Which orbitals give the best lower bound from a few operators: one C=N bond and one lone pair of adenine with its C8–H15 bond stretched to 1.50 Å

Adenine (C₅H₅N₅, SMILES Nc1ncnc2[nH]cnc12, with its heavy atoms numbered from the left), with its C8–H15 bond stretched from 1.07 to 1.50 Å. Bond lengths in Å: C8–N9 1.30. We keep 6 electrons in 5 atom-centred combinations of RHF/6-31G orbitals, and freeze the other 64. They are 1 = sp(C8→N9), 2 = sp(N9→C8), 3 = sp(N9), 4 = p(C8), 5 = p(N9).

Let a_p and b_p remove an up and a down electron from orbital p, and E_pq = a_p†a_q + b_p†b_q. Then H = Σ h_pq E_pq + ½ Σ (pq|rs) (E_pq E_rs − δ_qr E_ps) is defined by these rounded integrals, with h_pq = h_qp and (pq|rs) = (qp|rs) = (rs|pq). Any others are set to zero. That can drop small repulsion integrals, apart from their mean field, which we add to h. With that and the rounding, this H is only a model of the active space. Energies are in millihartree.
h11 = −2779, h22 = −3622, h33 = −3215, h44 = −2230, h55 = −3080, h12 = −659, h13 = −37, h23 = −157, h45 = −165
(11|11) = 819, (11|22) = 574, (11|33) = 391, (11|44) = 590, (11|55) = 423, (22|22) = 989, (22|33) = 648, (22|44) = 406, (22|55) = 702, (33|33) = 747, (33|44) = 305, (33|55) = 612, (44|44) = 557, (44|55) = 337, (55|55) = 672
(12|12) = 17, (13|13) = 17, (14|14) = 70, (15|15) = 4, (23|23) = 50, (24|24) = 2, (25|25) = 76, (34|34) = 2, (35|35) = 72, (45|45) = 6
(11|12) = 33, (11|13) = −61, (11|23) = 18, (11|45) = 2, (22|12) = 14, (22|13) = −7, (22|23) = 34, (22|45) = −3, (33|12) = −13, (33|13) = 35, (33|23) = 19, (33|45) = −8, (44|12) = 8, (44|13) = −39, (44|23) = 13, (44|45) = −5, (55|12) = −3, (55|13) = 13, (55|23) = 18, (55|45) = −7
(12|13) = −6, (12|23) = 4, (12|45) = 6, (13|23) = −4, (14|15) = 9, (14|24) = 5, (14|25) = 21, (14|34) = −8, (14|35) = 10, (15|24) = 3, (15|25) = 6, (15|35) = 8, (24|25) = 4, (24|35) = 2, (25|34) = −4, (25|35) = 39, (34|35) = −4

E₀ is the lowest energy of this finite-basis H for 6 electrons with total spin 0. ⟨H⟩ is linear in the moments γ_pq = ⟨E_pq⟩ and Γ(pq|rs) = ⟨E_pq E_rs⟩ − δ_qr γ_ps, the spin-free one- and two-electron reduced density matrices (RDMs). As H is real, we can take the state to be real, with γ_pq = γ_qp and Γ(pq|rs) = Γ(rs|pq) = Γ(qp|sr). Minimizing ⟨H⟩ over all values of the moments that meet a chosen set of necessary conditions is a semidefinite program, and gives a lower bound (the variational 2-RDM method, or bootstrap).

Our operators are the excitations E_pq, the triplet excitations M_pq = √6 b_p†a_q, the singlet pairs S_pq = b_q a_p + b_p a_q, the triplet pairs T_pq = √6 a_q a_p, the hole pairs S† and T†, and c_p = √2 a_p and c†. The square roots only clear fractions. Averaging a state over all directions of its spin leaves γ and Γ unchanged, so we always do so, for trial states too. Then γ and Γ determine the averages of our operators' products. Normal ordering gives
⟨E_pq†E_rs⟩ = δ_pr γ_qs + Γ(qp|rs)
⟨M_pq†M_rs⟩ = 3δ_pr γ_qs − Γ(qp|rs) − 2Γ(qs|rp)
⟨S_pq†S_rs⟩ = Γ(pr|qs) + Γ(ps|qr)

The N-representability conditions that we impose are:
- Sum rules, two for the number of electrons and one for the total spin: Σ γ_pp = 6, Σ_r Γ(pq|rr) = 5γ_pq and Σ_r Γ(pr|rq) = −γ_pq.
- Box bounds: 0 ≤ γ_pp ≤ 2, 0 ≤ Γ(pp|qq) ≤ 4, and any other γ is within ±1 and Γ within ±2.
- ⟨A†A⟩ ≥ 0 for each single operator A above.
- The square O†O has ⟨O†O⟩ ≥ 0 for every real combination O of the operators in a chosen basis, so that their moment matrix ⟨A†B⟩ is positive semidefinite. It has a block for each type of operator, and the constant 1 counts as type E. Complete blocks give the P (S, T), Q (S†, T†) and G (E, M) conditions.

This H is small enough to diagonalize, so we do that first. To make a trial state, we take the main kets of the exact lowest state, and optimize and round their amplitudes. This trial state, which we don't normalize, gives an upper bound. In its kets, pq creates the singlet pair a_p†b_q† + a_q†b_p†, and pp creates a_p†b_p†.
ψ = 100|12 33 45⟩ + 97|22 33 45⟩ + 87|12 33 55⟩ + 84|11 33 55⟩ + 74|11 33 45⟩ + 72|22 33 55⟩ + 71|22 33 44⟩ + 57|12 33 44⟩ + 35|11 33 44⟩ + 7|14 25 33⟩ − 5|11 22 33⟩ − 5|22 44 55⟩ − 4|12 44 55⟩ − 3|11 22 45⟩ − 3|11 22 55⟩ − 3|11 23 44⟩ − 3|11 23 45⟩ − 3|11 44 55⟩ + 3|13 22 44⟩ − 3|13 22 55⟩ − 3|33 44 55⟩
Its energy is U ≈ −12110.894, and its correlation energy, counted from the determinant of its most occupied natural orbitals, is 52. The orbitals hold 0.91, 1.09, 2.00, 0.86 and 1.14 electrons. By the gap we mean U minus the lower bound, and by a gain or loss a rise or fall of the lower bound. We also solve with complete blocks beforehand, and use that bound and E₀ to judge our progress and decide when to stop.

We start with these operators in the basis:
Complete blocks: S†, T†
The bound is then −12271.9.

A complete block is the same condition in any orbitals, but a few operators are not, and nor are the box bounds. We add up to 11 operators in these orbitals, and then start again in localized orbitals that span the same space. To set that budget, we made a first run in each set of orbitals, not shown here. Each could go past 10 operators while its gap was still large, but had to stop once it had 22 or more. They added 20 and 11 respectively. We took the smallest number, but at least 10. At each step we look for single operators or small groups that would rule out the current minimizer, and shortlist them, mainly by cheap estimates that use ψ. We try each candidate by solving again, and keep the one that raises the bound most per operator. Those that we show or work through are picked afterwards: the winner, and a sample that favours large gains and violations. Choices are made before rounding, and ties or very near ties are broken arbitrarily. Gains, losses and computed bounds follow from the rounded gaps, so a very small gain or loss shows as zero. Moments, matrix entries, weights and other diagnostics are each rounded from unrounded values, so they can disagree in the last digits, or show as zero when small. Numbers are computed in floating point unless they are called proved. Proved bounds are rounded outwards, and the windows between them come from the printed numbers, as do percentages. By the minimizer we mean the optimal moments, taken near their analytic centre if they aren't unique.

The dual solution is a certificate: it writes ⟨H⟩ as the bound plus nonnegative terms, such as weighted squares. A term's slack is its value in ψ, so the slacks add up to the gap and show where the bound, or ψ, falls short. In a tight certificate, an operator's square can therefore have a large weight only if the operator nearly annihilates ψ. A certificate's split into squares isn't unique, so squares that we quote in different places can come from different splits. If a square averages to −v at the minimizer, forcing it up to zero should raise the bound by about kv²/2, where k is its stiffness. A new operator often gains more than that, since it allows other squares too. One extra solve gives the stiffness of every square: 1/k = gᵀ(∇²Φ)⁻¹g, where g is the gradient of that average with respect to the independent moments, and Φ = −μ Σ log det is the interior-point solver's barrier, summed over the blocks and scalar inequalities, at the central path's point with μ = gap/200.

Step 1. The gap is 161.0. We try 22 candidates, and show 9.
Slack in each block or other part of the certificate, leaving out any that rounds to zero: single operators 2, S† 107, T† 52.
Terms with most slack, taking at most one from each block: the square of S22† + 0.82 S11† + 0.67 S44† + 0.45 S55† + … with weight 25 has 69; the square of T25† + 0.79 T14† + 0.61 T24† + 0.57 T15† + … with weight 99 has 36.
(a) The minimizer has Γ(15|24) = −0.84 (0.02 in ψ; coefficient 6 in ⟨H⟩, counting every term with this moment) and Γ(14|15) = 0.69 (−0.01 in ψ; coefficient 18 in ⟨H⟩). For A = E15, B = E42 and C = E41,
⟨A†A⟩ = γ55 + Γ(15|51) = 0.23
⟨A†B⟩ = Γ(15|24) = −0.84, ⟨B†B⟩ = γ22 + Γ(24|42) = 0.30
⟨A†C⟩ = Γ(14|15) = 0.69, ⟨B†C⟩ = γ12 + Γ(14|42) = 0.67, ⟨C†C⟩ = γ11 + Γ(14|41) = 0.59
So O = A + B − 0.8C has ⟨O†O⟩ = −2.9, against 0.73 in ψ.
Adding E15, E41 and E42 would give the enlarged matrix the lowest eigenvalue −1.1, whose eigenvector's square has stiffness 42, which suggests a gain of 25. They gain 9.9.
(b) The minimizer has Γ(15|24) = −0.84 (0.02 in ψ; coefficient 6 in ⟨H⟩), γ11 = 0.93, γ44 = 0.87, Γ(15|51) = −0.91 and Γ(24|42) = −0.77. For O = E24 + E51,
⟨O†O⟩ = [γ44 + Γ(24|42)] + [γ11 + Γ(15|51)] + 2Γ(15|24) = 0.10 + 0.02 − 1.68 = −1.56, against 0.83 in ψ.
Adding E24 and E51 would give eigenvalue −0.78 and stiffness 68, so we expect 21. They gain 6.2.
Gains from other candidates: M14, M15 and M42 → 38.8; M14 and M51 → 7.7; M15, M41 and M42 → 40.2; M24 and M51 → 32.0; M54 and M55 → 1.7; S11 and S44 → 14.2; S12, S44 and S45 → 35.7.
We keep M24 and M51.

Step 2. The gap is 129.0. We try 22 candidates, and show 9.
(a) The minimizer has Γ(14|25) = −0.47 (0.01 in ψ; coefficient 42 in ⟨H⟩) and Γ(15|25) = 0.33 (0.00 in ψ; coefficient 12 in ⟨H⟩). For A = M24, B = M51 and C = M25,
⟨A†A⟩ = 3γ44 − 2Γ(22|44) − Γ(24|42) = 1.32
⟨A†B⟩ = −2Γ(14|25) − Γ(15|24) = 1.40, ⟨B†B⟩ = 3γ11 − 2Γ(11|55) − Γ(15|51) = 1.48
⟨A†C⟩ = 3γ45 − 2Γ(22|45) − Γ(24|52) = 0.85, ⟨B†C⟩ = −3Γ(15|25) = −0.98, ⟨C†C⟩ = 3γ55 − 2Γ(22|55) − Γ(25|52) = 2.27
So O = A − B − 0.6C has ⟨O†O⟩ = −1.4, against 1.2 in ψ.
Adding M25 would give eigenvalue −0.58 and stiffness 120, so we expect 20. It gains 12.0.
(b) The minimizer has Γ(14|25) = −0.47 (0.01 in ψ; coefficient 42 in ⟨H⟩) and Γ(15|25) = 0.33 (0.00 in ψ; coefficient 12 in ⟨H⟩). For A = M24, B = M51, C = M25 and D = M42,
⟨A†A⟩ = 3γ44 − 2Γ(22|44) − Γ(24|42) = 1.32
⟨A†B⟩ = −2Γ(14|25) − Γ(15|24) = 1.40, ⟨B†B⟩ = 3γ11 − 2Γ(11|55) − Γ(15|51) = 1.48
⟨A†C⟩ = 3γ45 − 2Γ(22|45) − Γ(24|52) = 0.85, ⟨B†C⟩ = −3Γ(15|25) = −0.98, ⟨C†C⟩ = 3γ55 − 2Γ(22|55) − Γ(25|52) = 2.27
⟨A†D⟩ = −3Γ(24|24) = 0.81, ⟨B†D⟩ = −2Γ(12|45) − Γ(15|42) = −0.65, ⟨C†D⟩ = −3Γ(24|25) = −0.94, ⟨D†D⟩ = 3γ22 − 2Γ(22|44) − Γ(24|42) = 1.80
So O = A − B − 0.7C − 0.7D has ⟨O†O⟩ = −3.5, against 0.31 in ψ.
Adding M25 and M42 would give eigenvalue −1.2 and stiffness 54, so we expect 39. They gain 20.3, and separately they gain 12.0 and 10.3.
Gains from other candidates: E14, E15 and E42 → 4.5; M11 and M12 → 3.4; M15 → 10.1; M15, M41 and M42 → 21.9; M15 and M42 → 21.0; M15 and M52 → 18.9; M52 → 10.8.
We keep M25, which moves an electron from p(N9) to sp(N9→C8) and flips its spin. The operator M25 − 1.2 M24 takes an electron from the antibonding combination of p(N9) and p(C8), φ5 − 1.2φ4 (where φ_p is orbital p), which holds only 0.05 electrons. So its square averages to only 0.15 in ψ, against 1.7 for M25 alone. The new certificate has M25 in the square of M24 − 0.87 M51 − 0.57 M25, with weight 11.

Step 3. The gap is 117.0. We try 22 candidates, and show 10.
(a) The minimizer has Γ(22|55) = 0.77 (1.18 in ψ), Γ(15|51) = −0.90 (−0.51 in ψ; coefficient 4 in ⟨H⟩), Γ(15|52) = −0.41 (−0.56 in ψ; coefficient 12 in ⟨H⟩), Γ(11|55) = 1.15, Γ(12|55) = 1.19 and Γ(25|52) = −0.50. For O = S15 − S25,
⟨O†O⟩ = [Γ(11|55) + Γ(15|51)] + [Γ(22|55) + Γ(25|52)] − 2[Γ(12|55) + Γ(15|52)] = 0.25 + 0.27 − 1.56 = −1.04, against 0.01 in ψ.
Adding S15 and S25 would give eigenvalue −0.53 and stiffness 74, so we expect 10. They gain 7.7.
(b) The minimizer has Γ(14|25) = −0.30 (0.01 in ψ; coefficient 42 in ⟨H⟩) and Γ(24|24) = −0.21 (−0.01 in ψ; coefficient 2 in ⟨H⟩). For A = M24, B = M51, C = M42 and D = M25,
⟨A†A⟩ = 3γ44 − 2Γ(22|44) − Γ(24|42) = 1.25
⟨A†B⟩ = −2Γ(14|25) − Γ(15|24) = 0.90, ⟨B†B⟩ = 3γ11 − 2Γ(11|55) − Γ(15|51) = 1.37
⟨A†C⟩ = −3Γ(24|24) = 0.62, ⟨B†C⟩ = −2Γ(12|45) − Γ(15|42) = −0.64, ⟨C†C⟩ = 3γ22 − 2Γ(22|44) − Γ(24|42) = 1.79
⟨A†D⟩ = 3γ45 − 2Γ(22|45) − Γ(24|52) = 0.83, ⟨B†D⟩ = −3Γ(15|25) = −0.52, ⟨C†D⟩ = −3Γ(24|25) = −0.63, ⟨D†D⟩ = 3γ55 − 2Γ(22|55) − Γ(25|52) = 2.26
So O = A − 0.9B − 0.7C − 0.6D has ⟨O†O⟩ = −1.3, against 0.32 in ψ.
Adding M42 would give eigenvalue −0.50 and stiffness 94, so we expect 12. It gains 8.3.
(c) The minimizer has Γ(11|12) = 0.24 (0.44 in ψ; coefficient 66 in ⟨H⟩), Γ(11|22) = 0.86 (0.55 in ψ), Γ(12|21) = 0.85 (0.54 in ψ; coefficient 17 in ⟨H⟩), γ11 = 0.92, γ12 = 0.93, γ22 = 1.09 and Γ(11|11) = 0.40. For O = M12 − 0.8 M11,
⟨O†O⟩ = [3γ22 − 2Γ(11|22) − Γ(12|21)] + 0.64[3γ11 − 3Γ(11|11)] − 1.6[3γ12 − 3Γ(11|12)] = 0.70 + 1.00 − 3.31 = −1.61, against 0.09 in ψ.
Adding M11 and M12 would give eigenvalue −1.0 and stiffness 20, so we expect 10. They gain 6.8, though neither helps alone.
Gains from other candidates: E42 and E51 → 7.0; E51 and E52 → 7.4; M34 → 0.6; M44 and M55 → 7.9; M52 → 7.2; M54 and M55 → 7.6; S14 and S15 → 6.1.
We keep M42, which moves an electron from sp(N9→C8) to p(C8) and flips its spin. The new certificate has M42 in the square of M24 − 0.88 M51 − 0.59 M42 − 0.59 M25, with weight 8.1.

In tables, O combines the new operators, and perhaps some already in the basis, so that its square has a negative average at the minimizer.

Steps 4 to 7, showing only what we keep:
step | gap | add | O | ⟨O†O⟩ | in ψ | gain
4 | 108.7 | E22, E44, E54, E55 | E44 − 0.8 E22 + 0.8 E54 − 0.7 E55 | −0.69 | 0.34 | 28.7
5 | 80.0 | E45 | E44 + 0.7 E54 − 0.7 E55 − 0.5 E22 − 0.3 E45 | −0.11 | 0.10 | 7.5
6 | 72.5 | E11 | E55 − 0.9 E44 − 0.8 E11 + 0.7 E45 − 0.3 E54 | −0.26 | 0.24 | 16.4
7 | 56.1 | E21 | E21 − 0.8 E22 + 0.7 E11 − 0.6 E55 | −0.13 | 0.14 | 17.8

With 11 operators added, the bound is −12149.2 and the gap is 38.3.

The sum-of-squares certificate for the conditions that we chose, rounded to rational numbers and verified in exact arithmetic, proves E₀ ≥ −12149.3. These are some of its main squares:
weight | operator | slack
179 | S22† + 0.75 S12† + 0.1 S55† + 0.07 S33† + … | 3.4
139 | E55 − 0.72 E21 − 0.67 E11 − 0.48 E44 + … | 5.0
134 | T15† + 0.82 T25† − 0.2 T24† + 0.1 T14† | 1.2
The operator S22† + 0.9 S12† puts an electron into the bonding combination of sp(N9→C8) and sp(C8→N9), φ2 + 0.9φ1, which already holds 1.98 electrons. So its square averages to only 0.024 in ψ, against 0.72 for S22† alone.
The operator T15† + 1.1 T25† puts an electron into the bonding combination of sp(C8→N9) and sp(N9→C8), φ1 + 1.1φ2, which already holds 1.98 electrons. So its square averages to only 0.040 in ψ, against 1.5 for T15† alone.

With the trial state, we have proved −12149.3 ≤ E₀ ≤ −12110.8, a window of 38.5, or 74% of ψ's correlation energy. Our earlier diagonalization gave E₀ ≈ −12111.1, so the lower bound is off by 38.2 and the upper by 0.3.

Now take localized orbitals. In terms of the first set of orbitals χ, they are:
1 = σ(C8–N9) ≈ 0.68χ1 + 0.74χ2
2 = sp(N9) ≈ χ3
3 = π(C8–N9) ≈ 0.64χ4 + 0.77χ5
4 = π*(C8–N9) ≈ 0.77χ4 − 0.64χ5
5 = σ*(C8–N9) ≈ 0.74χ1 − 0.68χ2
The integrals are rounded afresh, so E₀ may change a little:
h11 = −3893, h22 = −3215, h33 = −2891, h44 = −2419, h55 = −2509, h12 = −142, h15 = 364, h25 = 86, h34 = 390
(11|11) = 810, (11|22) = 517, (11|33) = 546, (11|44) = 524, (11|55) = 723, (22|22) = 748, (22|33) = 477, (22|44) = 440, (22|55) = 521, (33|33) = 483, (33|44) = 466, (33|55) = 525, (44|44) = 487, (44|55) = 527, (55|55) = 701
(12|12) = 31, (13|13) = 62, (14|14) = 25, (15|15) = 166, (23|23) = 39, (24|24) = 35, (25|25) = 35, (34|34) = 135, (35|35) = 28, (45|45) = 38
(11|12) = −3, (11|15) = −44, (11|25) = −47, (11|34) = −35, (22|12) = 36, (22|15) = −130, (22|25) = 11, (22|34) = −153, (33|12) = 6, (33|15) = −41, (33|25) = −18, (33|34) = −51, (44|15) = −6, (44|25) = −21, (44|34) = −8, (55|12) = −4, (55|15) = −36, (55|25) = −36, (55|34) = −28
(12|15) = −23, (12|25) = −17, (12|34) = −18, (13|14) = −2, (13|23) = 20, (13|24) = −24, (13|35) = −3, (13|45) = 44, (14|23) = −13, (14|24) = 8, (14|35) = 26, (14|45) = 2, (15|25) = −14, (15|34) = 115, (23|24) = −35, (23|35) = −11, (23|45) = 10, (24|35) = 6, (24|45) = −16, (25|34) = −16

As before, we first diagonalize H, solve with complete blocks, and make a trial state:
ψ = 500|11 22 33⟩ − 73|11 22 44⟩ − 29|22 33 55⟩ − 16|15 22 34⟩ − 12|11 33 44⟩ + 11|13 22 45⟩ + 8|11 22 34⟩ − 8|11 33 55⟩ − 7|11 22 55⟩ + 7|22 44 55⟩ + 6|11 25 34⟩ − 5|22 33 44⟩ − 4|12 33 55⟩ + 2|15 22 44⟩
Its energy is U ≈ −12112.506, and its correlation energy, counted from its first ket, is 52. The orbitals hold 1.98, 2.00, 1.95, 0.05 and 0.02 electrons.

With the same starting basis, the bound is −12271.7.

Step 1. The gap is 159.2. We try 22 candidates, and show 7.
Terms with most slack: the square of S11† + 0.67 S55† + 0.58 S44† + 0.46 S33† + … with weight 29 has 69; the square of T13† − 0.23 T23† − 0.21 T45† + 0.11 T14† + … with weight 216 has 37.
(a) The minimizer has Γ(45|45) = −1.92 (0.01 in ψ; coefficient 38 in ⟨H⟩), γ44 = 0.08, γ55 = 0.08, Γ(44|55) = 0.15 and Γ(45|54) = −0.08. For O = M45 − M54,
⟨O†O⟩ = [3γ55 − 2Γ(44|55) − Γ(45|54)] + [3γ44 − 2Γ(44|55) − Γ(45|54)] + 6Γ(45|45) = 0.02 + 0.02 − 11.52 = −11.48, against 0.2 in ψ.
Adding M45 and M54 would give eigenvalue −5.7 and stiffness 27, so we expect 439, except that a gain can't exceed the gap. They gain 53.8.
(b) The minimizer has Γ(15|55) = 0.08 (0.00 in ψ; coefficient −72 in ⟨H⟩) and Γ(55|55) = 0.07 (0.01 in ψ). For A = M55, B = M25 and C = M15,
⟨A†A⟩ = 3γ55 − 3Γ(55|55) = 0.01
⟨A†B⟩ = −3Γ(25|55) = 0.16, ⟨B†B⟩ = 3γ55 − 2Γ(22|55) − Γ(25|52) = 0.01
⟨A†C⟩ = −3Γ(15|55) = −0.25, ⟨B†C⟩ = −2Γ(12|55) − Γ(15|52) = −0.06, ⟨C†C⟩ = 3γ55 − 2Γ(11|55) − Γ(15|51) = 0.21
So O = A − 0.6B + 0.5C has ⟨O†O⟩ = −0.34, against 0.036 in ψ.
Adding M15, M25 and M55 would give eigenvalue −0.21 and stiffness 55, so we expect 1.2. They gain 2.8.
Gains from other candidates: E15, E34 and E43 → 60.9; E34, E43 and E51 → 33.5; E45 and E54 → 53.7; M15, M44 and M55 → 2.2; S44 and S55 → 51.5.
We keep M45 and M54. Since M54 takes an electron from the nearly empty π*(C8–N9), it nearly annihilates ψ, and its square averages to only 0.14 there. The new certificate has M54 in the square of M45 − 0.4 M54, with weight 12, and its cross terms with M54 supply 29 of the coefficient 38 of Γ(45|45) in ⟨H⟩.

Step 2. The gap is 105.4. We try 23 candidates, and show 7.
Terms with most slack: the square of T13† − 0.23 T23† − 0.22 T45† + 0.13 T14† + … with weight 206 has 39; the square of S11† − 0.32 S15† − 0.26 S12† + 0.22 S55† + … with weight 179 has 17.
add | lowest eigenvector of the enlarged matrix | eigenvalue −v | eigenvector's square in ψ | k | kv²/2 | gain
E15, E34, E43 | 0.8 E15 + 0.4 E34 + 0.4 E43 | −0.27 | 0.12 | 1300 | 47 | 61.4
E15, E43 | 0.9 E15 + 0.3 E43 | −0.19 | 0.13 | 1600 | 29 | 40.5
E24, E45 | 0.7 E45 − 0.7 E24 | −0.11 | 0.011 | 420 | 2.5 | 1.7
E34, E43, E51 | 0.9 E34 + 0.3 E51 + 0.2 E43 | −0.25 | 0.13 | 960 | 30 | 31.6
M24 | 0.7 M45 + 0.7 M24 + 0.03 M54 | −0.32 | 0.017 | 50 | 2.6 | 1.7
S25, S34, S44 | 0.6 S44 + 0.6 S34 − 0.5 S25 | −0.19 | 0.035 | 210 | 3.8 | 2.9
S35, S45 | 0.8 S35 − 0.6 S45 | −0.093 | 0.0092 | 390 | 1.7 | 1.6
We keep E15, E34 and E43. To see why E15 and E43 go together, note that E15|15 22 34⟩ = 2 E43|11 22 33⟩ and E15|13 22 45⟩ = −E43|11 22 33⟩. In ψ, |15 22 34⟩, |13 22 45⟩ and |11 22 33⟩ have amplitudes −16, 11 and 500, so they cancel in E15 + 0.086 E43. Its square averages to 0.0069 in ψ, against 0.021 for E15 alone. The new certificate has E43 in the square of E15 + 0.34 E34 + 0.2 E43, with weight 413, and its cross terms with E43 supply 165 of the coefficient 230 of Γ(15|34) in ⟨H⟩.

Step 3. The gap is 44.0. We try 28 candidates, and show 8.
Slack by part: single operators 1.5, E 9.8, M 0.8, S† 26.4, T† 5.5.
The off-diagonal moments that lower the minimizer's energy most, relative to ψ, are Γ(15|15) = −0.28 (−0.12 in ψ; coefficient 166 in ⟨H⟩), Γ(15|34) = −0.27 (−0.17 in ψ; coefficient 230 in ⟨H⟩), γ34 = 0.014 (0.026 in ψ; coefficient 780 in ⟨H⟩) and Γ(15|22) = 0.022 (−0.007 in ψ; coefficient −260 in ⟨H⟩).
add | eigenvector | −v | in ψ | k | kv²/2 | gain
E44, E51 | 0.6 E34 + 0.6 E15 + 0.5 E44 + 0.2 E43 + … | −0.18 | 0.046 | 670 | 11 | 26.6
E51 | 0.7 E15 + 0.6 E34 + 0.2 E43 + 0.2 E51 | −0.067 | 0.023 | 6500 | 15 | 18.3
E55 | 0.6 E15 − 0.6 E55 + 0.5 E34 + 0.2 E43 | −0.090 | 0.030 | 620 | 2.5 | 3.6
M24 | 0.7 M45 + 0.7 M24 − 0.07 M54 | −0.48 | 0.020 | 67 | 7.7 | 3.0
M34, M44 | 0.8 M44 − 0.6 M34 | −0.31 | 0.055 | 90 | 4.3 | 3.5
M35 | 0.7 M45 + 0.7 M35 − 0.4 M54 | −0.25 | 0.047 | 62 | 1.9 | 2.4
M41 | 0.9 M45 − 0.5 M54 − 0.04 M41 | −0.0087 | 0.082 | 540 | <0.1 | 0.1
S25, S34, S44 | 0.7 S44 − 0.6 S25 + 0.4 S34 | −0.33 | 0.042 | 240 | 13 | 6.6
We keep E51, which moves an electron from σ(C8–N9) to σ*(C8–N9).

Step 4. The gap is 25.68. We try 25 candidates, and show 8.
Slack by part: single operators 0.5, E 1.4, M 0.8, S† 17.4, T† 5.6.
Terms with most slack: the square of S25† − 0.96 S34† − 0.93 S33† − 0.92 S22† + … with weight 22 has 6; the square of T23† + 0.12 T13† + 0.06 T24† + 0.06 T45† + … with weight 180 has 2.8; the square of E15 + 0.45 E34 + 0.17 E43 + 0.12 E51 with weight 384 has 1.4.
(a) The minimizer has Γ(34|44) = −0.16 (−0.01 in ψ; coefficient −16 in ⟨H⟩), γ33 = 1.93, γ34 = −0.03, γ44 = 0.09, Γ(34|34) = −0.35, Γ(34|43) = 0.00 and Γ(44|44) = 0.09. For O = E34 + 0.7 E44 + 0.2 E43,
⟨O†O⟩ = [γ44 + Γ(34|43)] + 0.49[γ44 + Γ(44|44)] + 0.04[γ33 + Γ(34|43)] + 1.4Γ(34|44) + 0.4Γ(34|34) + 0.28[γ34 + Γ(34|44)] = 0.090 + 0.088 + 0.077 − 0.224 − 0.140 − 0.053 = −0.162, against 0.068 in ψ.
Adding E44 would give eigenvalue −0.16 and stiffness 760, so we expect 10. It gains 8.33.
(b) The minimizer has Γ(34|55) = 0.12 (0.00 in ψ; coefficient −56 in ⟨H⟩), Γ(35|54) = 0.14 (0.00 in ψ; coefficient 0 in ⟨H⟩), γ55 = 0.03, Γ(33|55) = 0.03, Γ(35|53) = −0.03, Γ(44|55) = 0.02 and Γ(45|54) = −0.02. For O = M35 + M45,
⟨O†O⟩ = [3γ55 − 2Γ(33|55) − Γ(35|53)] + [3γ55 − 2Γ(44|55) − Γ(45|54)] − 2[2Γ(34|55) + Γ(35|54)] = 0.06 + 0.07 − 0.76 = −0.63, against 0.051 in ψ.
Adding M35 would give eigenvalue −0.37 and stiffness 86, so we expect 5.9. It gains 3.77.
(c) The minimizer has Γ(24|54) = 0.16 (0.00 in ψ; coefficient −32 in ⟨H⟩), Γ(22|44) = 0.13 and Γ(24|42) = −0.07. For O = M24 + M45,
⟨O†O⟩ = [3γ44 − 2Γ(22|44) − Γ(24|42)] + [3γ55 − 2Γ(44|55) − Γ(45|54)] − 6Γ(24|54) = 0.08 + 0.07 − 0.96 = −0.81, against 0.034 in ψ.
Adding M24 would give eigenvalue −0.43 and stiffness 76, so we expect 7.0. It gains 2.80.
Gains from other candidates: E44 and E55 → 8.54; M34 and M44 → 3.93; M53 → 0.22; S25, S34 and S44 → 6.44; S35 and S45 → 3.79.
We keep E44, which counts the electrons in π*(C8–N9). The new certificate has E44 in the square of E15 + 0.4 E34 + 0.15 E43 + 0.06 E44 + …, with weight 467.

Steps 5 to 8, showing only what we keep:
step | gap | add | O | ⟨O†O⟩ | in ψ | gain
5 | 17.35 | E52 | E34 + 0.2 E43 + 0.1 E51 − 0.1 E52 | −0.019 | 0.021 | 3.61
6 | 13.74 | M24 | M24 + M45 | −0.72 | 0.034 | 2.64
7 | 11.10 | E25 | E25 − 0.6 E34 − 0.2 E43 + 0.1 E52 | −0.024 | 0.033 | 1.79
8 | 9.31 | E22 | E34 + 0.16 E43 + 0.1 E51 − 0.06 E22 | −0.011 | 0.012 | 0.99

With 11 operators added, the bound is −12120.83 and the gap is 8.32.

The sum-of-squares certificate for the conditions that we chose, rounded to rational numbers and verified in exact arithmetic, proves E₀ ≥ −12120.84. These are some of its main squares:
weight | operator | slack
480 | E15 + 0.31 E34 + 0.13 E43 + 0.1 E51 + … | 0.6
212 | S11† + 0.08 S55† + 0.07 S33† + 0.03 S44† + … | 0.5
115 | E34 − 0.27 E25 + 0.16 E43 + 0.09 E51 + … | 0.2
Since E15 puts an electron into the nearly full σ(C8–N9), it nearly annihilates ψ, and its square averages to only 0.021 there.

With the trial state, we have proved −12120.84 ≤ E₀ ≤ −12112.50, a window of 8.34, or 16% of ψ's correlation energy. Our earlier diagonalization gave E₀ ≈ −12112.72, so the lower bound is off by 8.12 and the upper by 0.22.

Each set of orbitals has its own trial state, and complete blocks would leave them gaps of 1.722 and 1.684. So to compare them, we give how far each gap is above that:
operators added, at most | atom-centred orbitals | localized orbitals
0 | 159.3 | 157.5
2 | 127.3 | 103.7
4 | 107.0 | 103.7
7 | 107.0 | 15.67
9 | 70.8 | 9.42
11 | 36.6 | 6.64